Which rows of the Q and G conditions a lower bound can do without

Example 1: formamidine, in 6-31G

Formamidine (CH₄N₂, SMILES NC=N, with its heavy atoms numbered from the left). Its nuclei are fixed at these points, in Å:
N1 0.029 0.176 −1.102
C −0.003 −0.422 0.121
N3 −0.004 0.121 1.255
H4 −0.059 1.177 −1.164
H5 −0.099 −0.353 −1.946
H6 0.002 −1.507 0.084
H7 −0.003 1.14 1.234
We keep 18 electrons in 32 localized RHF/6-31G orbitals, and freeze 6 core electrons. Filled in Hartree–Fock: 1 = p(N1), 2 = σ(N1–C), 3 = σ(N1–H4), 4 = σ(N1–H5), 5 = σ(C–N3), 6 = π(C–N3), 7 = σ(C–H6), 8 = sp(N3), 9 = σ(N3–H7). Empty: 10 = σ*(N1–C), 11 = σ*(N1–H4), 12 = σ*(N1–H5), 13 = σ*(C–N3), 14 = π*(C–N3), 15 = σ*(C–H6), 16 = σ*(N3–H7). Outer (empty, and beyond the valence shells): 17–20 = s, px, py, pz on N1; 21–24 = s, px, py, pz on C; 25–28 = s, px, py, pz on N3; 29 = s on H4; 30 = s on H5; 31 = s on H6; 32 = s on H7.

H is the Hamiltonian in these orbitals, defined by its integrals rounded to doubles, and E₀ is its lowest singlet energy, in this finite basis and not the continuum. Energies are in millihartree, measured from the Hartree–Fock energy, rounded to −149.00694 hartree. Hartree–Fock means the solution that our iterations reach, which need not be the lowest. Bounds are proved, rounding errors included, and other numbers are only computed. The bounds are rounded outwards, and the windows between them come from the printed numbers, as do percentages. A solve can stop short of its optimum, usually by under 0.1 millihartree, so two solves of the same program can differ slightly.

A lower bound L comes from a semidefinite program that writes H − L as a sum of squares, plus terms that vanish at this electron number and spin. The P, Q and G conditions supply the squares O†O in which O is a sum of terms a_p a_q (P), of terms a†_p a†_q (Q), or of terms a†_p a_q and a constant (G). The dual program minimizes the energy over one- and two-electron density matrices that give the vanishing terms a zero mean and no allowed square a negative one. No real state need have these relaxed density matrices. A square's mean is a quadratic form in its coefficients, so each condition says that this form's matrix has no negative eigenvalue. To write it, we normal-order the terms with respect to Hartree–Fock, and count distinct products of spin-orbital operators as orthonormal.

An upper bound comes from a trial state, for which we try two or more choices of orbitals and starting point, suggested by a rough solve of a larger program that also has squares of cubic operators, and keep the most promising. Apart from the bound, we compute the state's second-order perturbation correction, from a random sample of its terms if there are too many to sum.

A selected-CI trial state of about 500,000 determinants in localized orbitals gives E₀ ≤ −329.2, and second-order perturbation theory would lower its energy by 7.9. P, Q and G give E₀ ≥ −441.7, so the window between the bounds is 112.5 wide.

Each of P, Q and G splits into blocks by the spin of O, with a row for each of its orthonormal two-operator terms. The table describes an optimal certificate. A block's weight is the sum of its squared coefficients, its rank counts the orthogonal squares that weigh over 1 millihartree, and its slack is the mean of its squares in the trial state. A spin multiplet of squares counts once in the rank, and in full in the weight.
block | rows | rank | weight | slack
singlet P | 528 | 264 | 18000 | 10.4
triplet P | 496 | 195 | 32000 | 10.5
singlet Q | 528 | 27 | 2400 | 7.6
triplet Q | 496 | 5 | 400 | 1.3
singlet G | 1024 | 220 | 39000 | 63.1
triplet G | 1024 | 126 | 18000 | 19.6

We now remove rows from Q and G, to make the program smaller. We sort the orbitals into classes: n = 1, 8 (filled, on one atom); f = 2–7, 9 (other filled); e = 10–16 (empty valence); o = 17–32 (outer). The rows n†o of G are the terms a†_p a_q with p in n and q in o, the rows n†o† of Q are the terms a†_p a†_q, and ∗ is any orbital. Each round tries several removals, solves each roughly to find its loss, and keeps the one that loses least per row. We then solve that one accurately, so its bound can differ a little from what the loss suggests. Before solving, we find the rows' weight in the present certificate, and their deletion cost: the mean that the squares would have at the relaxed density matrices, where they now vanish, if we just deleted those terms.

A round's candidates are all such sets of rows, each within one block, that hold over 3.5% of the rows left in Q and G, counting as one any that would remove the same pairs of orbitals from the same block. With P, Q and G alone, we pass over any candidate that has 30% or more of the weight that Q and G began with. If we have more than eight to choose from, we try the four with the lowest value of (deletion cost + 0.01 × weight + 0.3)/rows^1.5, and four others at random. We leave out of the tables any whose solve doesn't converge. We stop after 11 rounds, or sooner if our losses reach half the window of P, Q and G, or if a round has fewer than four removals to compare.

Round 1, with 3072 rows of Q and G. We try 8 of the 38 candidates.
removal | rows | weight | deletion cost
(a) o†∗† from singlet Q | 392 | 22 | 9.5
(b) e†o† from triplet Q | 112 | 0.0 | 0.03
(c) o†o† from triplet Q | 120 | 0.0 | 0.00
(d) o†∗† from triplet Q | 376 | 11 | 0.23
(e) ∗†∗† from triplet Q | 496 | 400 | 0.00
(f) o†f from singlet G | 112 | 54 | 52.3
(g) o†∗ from singlet G | 512 | 4000 | 116
(h) ∗†e from triplet G | 224 | 3300 | 39.8
Losses (here and below, from the unrounded bounds), smallest first: (c) 0.00, (b) 0.03, (d) 0.18, (e) 0.38, (a) 8.1, (h) 40.5, (f) 185, (g) 2200.
We remove (c), which leaves E₀ ≥ −441.7, a window of 112.5.

Round 2, with 2952 rows of Q and G. We try 8 of the 37 candidates.
removal | rows | weight | deletion cost
(a) f†o† from singlet Q | 112 | 8.0 | 0.18
(b) f†∗† from singlet Q | 203 | 2000 | 28.1
(c) e†∗† from singlet Q | 203 | 110 | 30.5
(d) f†o† from triplet Q | 112 | 9.1 | 0.13
(e) f†∗† from triplet Q | 196 | 360 | 0.63
(f) e†o† from triplet Q | 112 | 0.0 | 0.03
(g) o†∗† from triplet Q | 256 | 11 | 0.23
(h) e†o from triplet G | 112 | 2600 | 5.5
Losses, smallest first: (f) 0.03, (d) 0.10, (g) 0.17, (a) 0.34, (e) 0.37, (h) 5.6, (b) 13.3, (c) 15.2.
We remove (f), which leaves E₀ ≥ −441.7, a window of 112.5.

Round 3, with 2840 rows of Q and G. We try 8 of the 35 candidates.
removal | rows | weight | deletion cost
(a) f†o† from singlet Q | 112 | 8.0 | 0.18
(b) e†∗† from singlet Q | 203 | 110 | 30.6
(c) f†o† from triplet Q | 112 | 8.3 | 0.12
(d) o†∗† from triplet Q | 144 | 10 | 0.18
(e) ∗†∗† from triplet Q | 264 | 370 | 0.00
(f) e†∗ from singlet G | 224 | 6800 | 292
(g) f†∗ from triplet G | 224 | 11000 | 51.5
(h) e†o from triplet G | 112 | 2600 | 5.5
Losses, smallest first: (c) 0.09, (d) 0.14, (a) 0.34, (e) 0.34, (h) 5.6, (b) 15.2, (g) 52.4, (f) 5060.
We remove (c), which leaves E₀ ≥ −441.8, a window of 112.6.

Round 4, with 2728 rows of Q and G. We try 8 of the 32 candidates.
removal | rows | weight | deletion cost
(a) f†o† from singlet Q | 112 | 8.1 | 0.18
(b) f†∗† from singlet Q | 203 | 2000 | 28.3
(c) o†∗† from singlet Q | 392 | 22 | 9.5
(d) ∗†∗† from singlet Q | 528 | 2400 | 0.00
(e) ∗†∗† from triplet Q | 152 | 260 | 0.00
(f) ∗†e from singlet G | 224 | 11000 | 242
(g) f†o from triplet G | 112 | 6800 | 9.9
(h) o†f from triplet G | 112 | 8.9 | 8.7
Losses, smallest first: (e) 0.25, (a) 0.34, (h) 5.7, (c) 8.1, (g) 8.6, (b) 13.3, (d) 16.0, (f) 5050.
We remove (e), which leaves E₀ ≥ −442.0, a window of 112.8.

Round 5, with 2576 rows of Q and G. We try 8 of the 31 candidates.
removal | rows | weight | deletion cost
(a) f†o† from singlet Q | 112 | 8.5 | 0.18
(b) o†∗† from singlet Q | 392 | 23 | 9.5
(c) ∗†∗† from singlet Q | 528 | 2500 | 0.00
(d) e†∗ from singlet G | 224 | 6900 | 295
(e) f†o from triplet G | 112 | 6800 | 9.8
(f) f†∗ from triplet G | 224 | 11000 | 52.4
(g) e†∗ from triplet G | 224 | 3500 | 46.0
(h) o†∗ from triplet G | 512 | 1800 | 17.4
Losses, smallest first: (a) 0.34, (b) 8.2, (e) 8.5, (c) 16.4, (h) 25.2, (g) 47.3, (f) 69.0, (d) 5650.
We remove (a), which leaves E₀ ≥ −442.4, a window of 113.2.

Round 6, with 2464 rows of Q and G. We try 8 of the 30 candidates.
removal | rows | weight | deletion cost
(a) e†o† from singlet Q | 112 | 3.7 | 3.6
(b) o†∗† from singlet Q | 280 | 14 | 9.1
(c) ∗†∗† from singlet Q | 416 | 2400 | 0.00
(d) e†o from singlet G | 112 | 3900 | 11.8
(e) o†e from singlet G | 112 | 320 | 7.6
(f) ∗†e from singlet G | 224 | 11000 | 245
(g) e†o from triplet G | 112 | 2700 | 5.7
(h) o†∗ from triplet G | 512 | 1800 | 17.5
Losses, smallest first: (a) 4.0, (g) 6.0, (b) 7.8, (c) 16.1, (h) 25.4, (e) 41.9, (d) 60.3, (f) 5760.
We remove (b), which leaves E₀ ≥ −450.2, a window of 121.0.

Round 7, with 2184 rows of Q and G. We try 8 of the 27 candidates.
removal | rows | weight | deletion cost
(a) ∗†∗† from singlet Q | 136 | 930 | 0.00
(b) o†f from singlet G | 112 | 56 | 54.1
(c) ∗†f from singlet G | 224 | 4800 | 333
(d) f†o from triplet G | 112 | 7700 | 11.8
(e) o†e from triplet G | 112 | 180 | 3.3
(f) o†o from triplet G | 256 | 1900 | 2.5
(g) o†∗ from triplet G | 512 | 2100 | 21.5
(h) ∗†o from triplet G | 512 | 14000 | 25.7
Losses, smallest first: (e) 3.0, (f) 4.9, (a) 8.3, (d) 10.6, (g) 35.1, (h) 53.7, (b) 190, (c) 6950.
We remove (f), which leaves E₀ ≥ −455.1, a window of 125.9.

Round 8, with 1928 rows of Q and G. We try 8 of the 26 candidates.
removal | rows | weight | deletion cost
(a) e†∗† from singlet Q | 91 | 60 | 13.8
(b) ∗†∗† from singlet Q | 136 | 850 | 0.00
(c) e†∗ from singlet G | 224 | 6900 | 310
(d) o†e from singlet G | 112 | 340 | 8.2
(e) o†o from singlet G | 256 | 3500 | 18.9
(f) o†f from triplet G | 112 | 14 | 14.0
(g) o†e from triplet G | 112 | 130 | 2.4
(h) o†∗ from triplet G | 256 | 150 | 23.2
Losses, smallest first: (g) 3.0, (a) 7.3, (b) 7.9, (f) 17.1, (h) 30.2, (d) 43.8, (e) 3040, (c) 5990.
We remove (g), which leaves E₀ ≥ −458.0, a window of 128.8.

Round 9, with 1816 rows of Q and G. We try 8 of the 29 candidates.
removal | rows | weight | deletion cost
(a) e†∗† from singlet Q | 91 | 67 | 14.5
(b) ∗†∗† from singlet Q | 136 | 880 | 0.00
(c) e†∗ from singlet G | 224 | 6900 | 311
(d) o†e from singlet G | 112 | 370 | 9.0
(e) f†∗ from triplet G | 224 | 15000 | 66.7
(f) e†o from triplet G | 112 | 1500 | 3.5
(g) o†f from triplet G | 112 | 15 | 14.8
(h) o†∗ from triplet G | 144 | 22 | 21.5
Losses, smallest first: (f) 5.4, (a) 7.6, (b) 8.2, (g) 19.0, (h) 27.2, (d) 45.4, (e) 87.3, (c) 6160.
We remove (f), which leaves E₀ ≥ −463.5, a window of 134.3.

Round 10, with 1704 rows of Q and G. We try 8 of the 28 candidates.
removal | rows | weight | deletion cost
(a) ∗†∗† from singlet Q | 136 | 950 | 0.00
(b) e†∗ from singlet G | 224 | 6500 | 312
(c) o†e from singlet G | 112 | 350 | 8.9
(d) o†o from singlet G | 256 | 3300 | 18.7
(e) o†∗ from singlet G | 512 | 3800 | 124
(f) ∗†n from singlet G | 64 | 1200 | 94.4
(g) o†∗ from triplet G | 144 | 22 | 21.4
(h) ∗†f from triplet G | 224 | 1700 | 65.1
Losses, smallest first: (a) 10.0, (g) 27.6, (c) 46.0, (h) 81.0, (f) 1430, (d) 3290, (e) 4810, (b) 6540.
We remove (a), which leaves E₀ ≥ −473.4, a window of 144.2.

Round 11, with 1568 rows of Q and G. We try 8 of the 25 candidates.
removal | rows | weight | deletion cost
(a) e†o from singlet G | 112 | 4000 | 12.6
(b) o†e from singlet G | 112 | 320 | 9.2
(c) o†o from singlet G | 256 | 3300 | 18.7
(d) ∗†e from singlet G | 224 | 11000 | 284
(e) n†∗ from triplet G | 64 | 2500 | 13.7
(f) o†f from triplet G | 112 | 15 | 14.9
(g) o†∗ from triplet G | 144 | 22 | 21.6
(h) ∗†f from triplet G | 224 | 1700 | 69.8
Losses, smallest first: (f) 19.9, (e) 26.9, (g) 28.4, (b) 47.0, (a) 78.2, (h) 90.3, (c) 3280, (d) 7390.
We remove (f), which leaves E₀ ≥ −493.3, a window of 164.1.

In all, removing 53% of the rows of Q and G has taken the window from 112.5 to 164.1.

Example 2: aminocarbene, in 6-31G

The definitions and methods carry over from above, with every symbol now referring to this example.

Aminocarbene (CH₃N, SMILES [CH]N). Its nuclei are fixed at these points, in Å:
C 0.189 −0.753 0
N −0.027 0.523 0
H3 −0.777 −1.298 0
H4 −0.934 1.004 0
H5 0.769 1.15 0
We keep 12 electrons in 22 localized RHF/6-31G orbitals, and freeze 4 core electrons. Filled in Hartree–Fock: 1 = sp(C), 2 = σ(C–N), 3 = πz(C–N), 4 = σ(C–H3), 5 = σ(N–H4), 6 = σ(N–H5). Empty: 7 = σ*(C–N), 8 = πz*(C–N), 9 = σ*(C–H3), 10 = σ*(N–H4), 11 = σ*(N–H5). Outer (empty, and beyond the valence shells): 12–15 = s, px, py, pz on C; 16–19 = s, px, py, pz on N; 20 = s on H3; 21 = s on H4; 22 = s on H5.

Energies are in millihartree, measured from the Hartree–Fock energy, rounded to −93.93404 hartree.

The T2′ condition supplies (C + u)†(C + u) + (C + v)(C + v)†, whose three-body parts cancel. Here C is a sum of cubic terms a†_p a_q a_r, and u and v are sums of single annihilators. We use the doublet part of T2′, in which C has spin ½ and is a sum of terms E_pq a_r, where E_pq = a†_p↑ a_q↑ + a†_p↓ a_q↓.

A selected-CI trial state of about 500,000 determinants in localized orbitals gives E₀ ≤ −211.9, and second-order perturbation theory would lower its energy by 0.86. P, Q and G give E₀ ≥ −276.0, so the window between the bounds is 64.1 wide.

We also impose T2′ on the 1944 index triples pqr with at least two indices occupied in the mean field, and keep it throughout this search. Then E₀ ≥ −244.4, a window of 32.5.

The table describes an optimal certificate, apart from its T2′ squares. With T2′, the ranks can depend on how many squares our solver starts with, and need not be what the optimum requires.
block | rows | rank | weight | slack
singlet P | 253 | 134 | 12000 | 2.6
triplet P | 231 | 106 | 13000 | 1.4
singlet Q | 253 | 14 | 1900 | 1.8
triplet Q | 231 | 0 | under 1 | 0.0
singlet G | 484 | 80 | 14000 | 11.5
triplet G | 484 | 34 | 3400 | 1.6

We now remove rows from Q and G, to make the program smaller. We sort the orbitals into classes: f = 1–6 (filled); e = 7–11 (empty valence); o = 12–22 (outer). The rows f†o of G are the terms a†_p a_q with p in f and q in o, the rows f†o† of Q are the terms a†_p a†_q, and ∗ is any orbital.

Round 1, with 1452 rows of Q and G. We try 8 of the 38 candidates.
removal | rows | weight | deletion cost
(a) e†o† from singlet Q | 55 | 1.6 | 1.5
(b) f†o† from triplet Q | 66 | 0.0 | 0.00
(c) f†∗† from triplet Q | 111 | 0.0 | 0.00
(d) e†∗† from triplet Q | 95 | 0.0 | 0.00
(e) o†∗† from triplet Q | 176 | 0.0 | 0.00
(f) ∗†∗† from triplet Q | 231 | 0.0 | 0.00
(g) o†f from triplet G | 66 | 1.8 | 1.7
(h) o†e from triplet G | 55 | 31 | 0.68
Losses (here and below, from the unrounded bounds), smallest first: (f) 0.00, (b) 0.00, (c) 0.00, (d) 0.00, (e) 0.00, (g) 0.53, (h) 0.56, (a) 1.3.
We remove (f), which leaves E₀ ≥ −244.4, a window of 32.5.

Round 2, with 1221 rows of Q and G. We try 8 of the 31 candidates.
removal | rows | weight | deletion cost
(a) f†o† from singlet Q | 66 | 4.2 | 0.14
(b) o†o† from singlet Q | 66 | 2.7 | 2.7
(c) o†∗† from singlet Q | 187 | 8.5 | 4.4
(d) e†∗ from singlet G | 110 | 2000 | 111
(e) e†o from triplet G | 55 | 440 | 0.78
(f) o†o from triplet G | 121 | 240 | 0.36
(g) o†∗ from triplet G | 242 | 270 | 2.7
(h) ∗†e from triplet G | 110 | 850 | 7.6
Losses, smallest first: (a) 0.18, (f) 0.40, (e) 0.67, (g) 1.3, (h) 1.8, (b) 2.4, (c) 3.2, (d) 718.
We remove (a), which leaves E₀ ≥ −244.6, a window of 32.7.

Round 3, with 1155 rows of Q and G. We try 8 of the 30 candidates.
removal | rows | weight | deletion cost
(a) e†o from singlet G | 55 | 1100 | 3.6
(b) ∗†f from singlet G | 132 | 1700 | 153
(c) e†∗ from triplet G | 110 | 550 | 8.9
(d) o†e from triplet G | 55 | 30 | 0.67
(e) o†o from triplet G | 121 | 230 | 0.36
(f) o†∗ from triplet G | 242 | 270 | 2.7
(g) ∗†o from triplet G | 242 | 2400 | 2.8
(h) ∗†∗ from triplet G | 484 | 3400 | 0.00
Losses, smallest first: (e) 0.40, (d) 0.57, (f) 1.3, (g) 1.6, (c) 1.9, (h) 2.0, (a) 21.8, (b) 360.
We remove (e), which leaves E₀ ≥ −245.0, a window of 33.1.

Round 4, with 1034 rows of Q and G. We try 8 of the 29 candidates.
removal | rows | weight | deletion cost
(a) o†∗† from singlet Q | 121 | 4.2 | 4.1
(b) o†o from singlet G | 121 | 1400 | 6.8
(c) ∗†e from singlet G | 110 | 3700 | 89.7
(d) ∗†∗ from singlet G | 484 | 14000 | 0.90
(e) f†∗ from triplet G | 132 | 2500 | 10.5
(f) o†f from triplet G | 66 | 2.0 | 2.0
(g) o†e from triplet G | 55 | 29 | 0.64
(h) o†∗ from triplet G | 121 | 31 | 2.5
Losses, smallest first: (g) 0.56, (f) 0.65, (h) 0.92, (e) 1.6, (a) 3.0, (b) 57.3, (c) 626, (d) 979.
We remove (h), which leaves E₀ ≥ −245.9, a window of 34.0.

Round 5, with 913 rows of Q and G. We try 8 of the 28 candidates.
removal | rows | weight | deletion cost
(a) e†o† from singlet Q | 55 | 1.6 | 1.5
(b) o†∗† from singlet Q | 121 | 4.3 | 4.2
(c) f†f from singlet G | 36 | 1500 | 33.8
(d) e†∗ from singlet G | 110 | 2000 | 110
(e) f†o from triplet G | 66 | 410 | 0.35
(f) e†∗ from triplet G | 110 | 230 | 3.3
(g) ∗†o from triplet G | 121 | 560 | 0.52
(h) ∗†∗ from triplet G | 242 | 980 | 0.00
Losses, smallest first: (e) 0.39, (g) 0.50, (h) 0.68, (f) 0.68, (a) 1.3, (b) 3.1, (c) 140, (d) 772.
We remove (h), which leaves E₀ ≥ −246.6, a window of 34.7.

Round 6, with 671 rows of Q and G. We try 8 of the 23 candidates.
removal | rows | weight | deletion cost
(a) f†e† from singlet Q | 30 | 27 | 0.61
(b) e†o† from singlet Q | 55 | 1.5 | 1.5
(c) o†o† from singlet Q | 66 | 2.6 | 2.6
(d) o†∗† from singlet Q | 121 | 4.1 | 4.1
(e) f†e from singlet G | 30 | 3000 | 73.4
(f) f†o from singlet G | 66 | 6200 | 23.2
(g) e†e from singlet G | 25 | 820 | 24.2
(h) ∗†e from singlet G | 110 | 4000 | 90.5
Losses, smallest first: (a) 0.92, (b) 1.3, (c) 2.4, (d) 3.1, (f) 63.4, (e) 200, (g) 633, (h) 839.
We remove (b), which leaves E₀ ≥ −247.9, a window of 36.0.

Round 7, with 616 rows of Q and G. We try 8 of the 21 candidates.
removal | rows | weight | deletion cost
(a) f†e† from singlet Q | 30 | 20 | 0.40
(b) f†∗† from singlet Q | 51 | 1200 | 15.3
(c) o†o† from singlet Q | 66 | 2.0 | 2.0
(d) ∗†∗† from singlet Q | 132 | 1200 | 0.00
(e) f†∗ from singlet G | 132 | 11000 | 162
(f) o†e from singlet G | 55 | 220 | 6.3
(g) ∗†o from singlet G | 242 | 8900 | 32.6
(h) ∗†∗ from singlet G | 484 | 15000 | 0.87
Losses, smallest first: (a) 0.58, (c) 1.8, (b) 5.0, (d) 5.0, (f) 25.7, (g) 208, (e) 711, (h) 1370.
We remove (a), which leaves E₀ ≥ −248.5, a window of 36.6.

Round 8, with 586 rows of Q and G. We try 8 of the 19 candidates.
removal | rows | weight | deletion cost
(a) o†o† from singlet Q | 66 | 1.8 | 1.8
(b) ∗†∗† from singlet Q | 102 | 1000 | 0.00
(c) f†e from singlet G | 30 | 3300 | 74.4
(d) f†∗ from singlet G | 132 | 11000 | 163
(e) o†o from singlet G | 121 | 1400 | 6.8
(f) o†∗ from singlet G | 242 | 1600 | 47.9
(g) ∗†e from singlet G | 110 | 4300 | 92.1
(h) ∗†∗ from singlet G | 484 | 15000 | 0.87
Losses, smallest first: (a) 1.5, (b) 4.4, (e) 65.3, (f) 176, (c) 208, (d) 716, (g) 975, (h) 1450.
We remove (a), which leaves E₀ ≥ −250.0, a window of 38.1.

Round 9, with 520 rows of Q and G. We try 8 of the 18 candidates.
removal | rows | weight | deletion cost
(a) ∗†∗† from singlet Q | 36 | 510 | 0.00
(b) f†o from singlet G | 66 | 6500 | 23.7
(c) e†o from singlet G | 55 | 1100 | 3.9
(d) o†e from singlet G | 55 | 220 | 6.4
(e) o†o from singlet G | 121 | 1400 | 7.2
(f) o†∗ from singlet G | 242 | 1600 | 48.5
(g) ∗†f from singlet G | 132 | 1900 | 156
(h) ∗†∗ from singlet G | 484 | 15000 | 0.87
Losses, smallest first: (a) 2.9, (c) 24.8, (d) 25.2, (b) 64.1, (e) 65.6, (f) 176, (g) 455, (h) 1450.
We remove (a), which leaves E₀ ≥ −252.9, a window of 41.0.

Round 10, with 484 rows of Q and G. We try 8 of the 16 candidates.
removal | rows | weight | deletion cost
(a) f†f from singlet G | 36 | 1800 | 39.2
(b) f†e from singlet G | 30 | 3500 | 75.5
(c) e†e from singlet G | 25 | 850 | 27.7
(d) o†e from singlet G | 55 | 210 | 6.5
(e) o†o from singlet G | 121 | 1400 | 7.2
(f) o†∗ from singlet G | 242 | 1600 | 48.3
(g) ∗†f from singlet G | 132 | 1900 | 158
(h) ∗†∗ from singlet G | 484 | 16000 | 0.90
Losses, smallest first: (d) 24.9, (e) 64.6, (f) 175, (b) 208, (a) 228, (g) 455, (c) 777, (h) 1450.
We remove (d), which leaves E₀ ≥ −277.7, a window of 65.8.

In all, removing 70% of the rows of Q and G has taken the window from 32.5 to 65.8.

Example 3: cyanamide, in 6-31G*

The definitions and methods carry over from above, with every symbol now referring to this example.

Cyanamide (CH₂N₂, SMILES NC#N, with its heavy atoms numbered from the left). Its nuclei are fixed at these points, in Å:
N1 −1.101 0.07 0
C 0.217 −0.006 0
N3 1.363 −0.008 0
H4 −1.567 −0.2 −0.853
H5 −1.567 −0.2 0.853
We keep 16 electrons in 43 localized RHF/6-31G* orbitals, and freeze 6 core electrons. Filled in Hartree–Fock: 1 = sp(N1), 2 = σ(N1–C), 3 = σ(N1–H4), 4 = σ(N1–H5), 5 = σ(C–N3), 6 = π(C–N3), 7 = πz(C–N3), 8 = sp(N3). Empty: 9 = σ*(N1–C), 10 = σ*(N1–H4), 11 = σ*(N1–H5), 12 = σ*(C–N3), 13 = π*(C–N3), 14 = πz*(C–N3). Outer (empty, and beyond the valence shells): 15–23 = s, px, py, pz, dxy, dyz, dz², dxz, dx²−y² on N1; 24–32 = s, px, py, pz, dxy, dyz, dz², dxz, dx²−y² on C; 33–41 = s, px, py, pz, dxy, dyz, dz², dxz, dx²−y² on N3; 42 = s on H4; 43 = s on H5.

Energies are in millihartree, measured from the Hartree–Fock energy, rounded to −147.90678 hartree.

A selected-CI trial state of about 500,000 determinants in localized orbitals gives E₀ ≤ −445.3, and second-order perturbation theory would lower its energy by 16.1. P, Q and G give E₀ ≥ −595.3, so the window between the bounds is 150.0 wide.

The table describes an optimal certificate.
block | rows | rank | weight | slack
singlet P | 946 | 623 | 60000 | 24.0
triplet P | 903 | 502 | 120000 | 18.7
singlet Q | 946 | 19 | 1800 | 6.4
triplet Q | 903 | 3 | 34 | 0.2
singlet G | 1849 | 276 | 79000 | 75.3
triplet G | 1849 | 165 | 38000 | 25.4

We now remove rows from Q and G, to make the program smaller. We sort the orbitals into classes: f = 1–8 (filled); e = 9–14 (empty valence); o = 15–43 (outer). The rows f†o of G are the terms a†_p a_q with p in f and q in o, the rows f†o† of Q are the terms a†_p a†_q, and ∗ is any orbital.

With P, Q and G alone, we pass over any candidate that has 30% or more of the weight that Q and G began with.

Round 1, with 5547 rows of Q and G. We try 8 of the 32 candidates.
removal | rows | weight | deletion cost
(a) f†o† from triplet Q | 232 | 0.6 | 0.02
(b) e†∗† from triplet Q | 237 | 26 | 0.05
(c) o†o† from triplet Q | 406 | 0.0 | 0.01
(d) o†∗† from triplet Q | 812 | 0.6 | 0.03
(e) ∗†∗† from triplet Q | 903 | 34 | 0.00
(f) o†o from singlet G | 841 | 15000 | 33.0
(g) f†o from triplet G | 232 | 25000 | 29.8
(h) o†∗ from triplet G | 1247 | 5400 | 27.6
Losses (here and below, from the unrounded bounds), smallest first: (a) 0.01, (c) 0.01, (e) 0.02, (b) 0.02, (d) 0.02, (g) 26.3, (h) 43.6, (f) 2100.
We remove (e), which leaves E₀ ≥ −595.3, a window of 150.0.

Round 2, with 4644 rows of Q and G. We try 8 of the 31 candidates.
removal | rows | weight | deletion cost
(a) f†o† from singlet Q | 232 | 15 | 0.49
(b) f†∗† from singlet Q | 316 | 1700 | 29.0
(c) o†o† from singlet Q | 435 | 8.2 | 8.2
(d) o†∗† from singlet Q | 841 | 28 | 13.0
(e) ∗†∗† from singlet Q | 946 | 1800 | 0.00
(f) e†∗ from singlet G | 258 | 9500 | 303
(g) ∗†f from singlet G | 344 | 4700 | 502
(h) ∗†o from triplet G | 1247 | 34000 | 39.1
Losses, smallest first: (a) 0.79, (c) 5.6, (d) 6.8, (e) 10.4, (b) 10.5, (h) 77.8, (f) 5160, (g) 7580.
We remove (a), which leaves E₀ ≥ −596.1, a window of 150.8.

Round 3, with 4412 rows of Q and G. We try 8 of the 29 candidates.
removal | rows | weight | deletion cost
(a) o†o† from singlet Q | 435 | 7.5 | 7.5
(b) o†∗† from singlet Q | 609 | 12 | 11.4
(c) ∗†∗† from singlet Q | 714 | 1600 | 0.00
(d) ∗†e from singlet G | 258 | 8500 | 225
(e) f†∗ from triplet G | 344 | 28000 | 67.3
(f) o†f from triplet G | 232 | 22 | 21.2
(g) o†e from triplet G | 174 | 120 | 2.4
(h) o†∗ from triplet G | 1247 | 5500 | 28.0
Losses, smallest first: (g) 2.0, (a) 5.1, (b) 6.0, (c) 9.6, (f) 14.5, (h) 44.5, (e) 93.1, (d) 5130.
We remove (b), which leaves E₀ ≥ −602.1, a window of 156.8.

Round 4, with 3803 rows of Q and G. We try 8 of the 24 candidates.
removal | rows | weight | deletion cost
(a) o†f from singlet G | 232 | 180 | 174
(b) o†∗ from singlet G | 1247 | 17000 | 220
(c) f†o from triplet G | 232 | 26000 | 32.7
(d) e†∗ from triplet G | 258 | 4800 | 52.4
(e) o†f from triplet G | 232 | 26 | 24.9
(f) o†e from triplet G | 174 | 150 | 2.9
(g) o†o from triplet G | 841 | 5600 | 5.5
(h) o†∗ from triplet G | 1247 | 5800 | 32.5
Losses, smallest first: (f) 2.3, (g) 10.8, (e) 18.2, (c) 34.7, (h) 54.6, (d) 70.6, (a) 539, (b) 3000.
We remove (g), which leaves E₀ ≥ −612.9, a window of 167.6.

Round 5, with 2962 rows of Q and G. We try 8 of the 24 candidates.
removal | rows | weight | deletion cost
(a) ∗†∗† from singlet Q | 105 | 250 | 0.00
(b) o†o from singlet G | 841 | 13000 | 30.0
(c) ∗†f from singlet G | 344 | 5400 | 518
(d) o†f from triplet G | 232 | 37 | 35.8
(e) o†e from triplet G | 174 | 130 | 2.6
(f) o†∗ from triplet G | 406 | 160 | 38.4
(g) ∗†f from triplet G | 344 | 1400 | 91.3
(h) ∗†e from triplet G | 258 | 3300 | 38.8
Losses, smallest first: (e) 3.0, (a) 3.4, (d) 39.6, (f) 43.7, (h) 53.2, (g) 93.5, (b) 2920, (c) 8280.
We remove (e), which leaves E₀ ≥ −615.9, a window of 170.6.

Round 6, with 2788 rows of Q and G. We try 8 of the 21 candidates.
removal | rows | weight | deletion cost
(a) ∗†∗† from singlet Q | 105 | 270 | 0.00
(b) e†∗ from singlet G | 258 | 9400 | 321
(c) o†f from singlet G | 232 | 190 | 182
(d) o†e from singlet G | 174 | 510 | 13.8
(e) o†o from singlet G | 841 | 13000 | 29.6
(f) o†∗ from singlet G | 1247 | 14000 | 222
(g) ∗†e from singlet G | 258 | 8800 | 243
(h) ∗†f from triplet G | 344 | 1400 | 93.1
Losses, smallest first: (a) 3.8, (d) 54.4, (h) 97.1, (c) 587, (e) 2960, (f) 4370, (g) 5460, (b) 5660.
We remove (a), which leaves E₀ ≥ −619.7, a window of 174.4.

Round 7, with 2683 rows of Q and G. We try 8 of the 20 candidates.
removal | rows | weight | deletion cost
(a) e†∗ from singlet G | 258 | 10000 | 330
(b) o†f from singlet G | 232 | 190 | 181
(c) o†e from singlet G | 174 | 510 | 14.2
(d) o†o from singlet G | 841 | 13000 | 30.2
(e) o†∗ from singlet G | 1247 | 14000 | 222
(f) ∗†e from singlet G | 258 | 9000 | 252
(g) e†∗ from triplet G | 258 | 3000 | 55.9
(h) o†f from triplet G | 232 | 37 | 35.6
Losses, smallest first: (h) 39.9, (c) 54.6, (g) 78.4, (b) 584, (d) 2960, (e) 4370, (f) 6190, (a) 6390.
We remove (h), which leaves E₀ ≥ −659.6, a window of 214.3.

Round 8, with 2451 rows of Q and G. We try 8 of the 19 candidates.
removal | rows | weight | deletion cost
(a) e†o from singlet G | 174 | 9100 | 26.6
(b) e†∗ from singlet G | 258 | 11000 | 323
(c) o†e from singlet G | 174 | 650 | 15.0
(d) o†o from singlet G | 841 | 20000 | 26.1
(e) o†∗ from singlet G | 1247 | 21000 | 229
(f) f†∗ from triplet G | 344 | 17000 | 48.9
(g) ∗†o from triplet G | 406 | 16000 | 17.7
(h) ∗†∗ from triplet G | 602 | 21000 | 0.00
Losses, smallest first: (c) 47.3, (g) 49.3, (f) 74.2, (h) 83.2, (a) 117, (d) 3050, (e) 5260, (b) 6390.
We remove (g), which leaves E₀ ≥ −708.9, a window of 263.6.

In all, removing 63% of the rows of Q and G has taken the window from 150.0 to 263.6.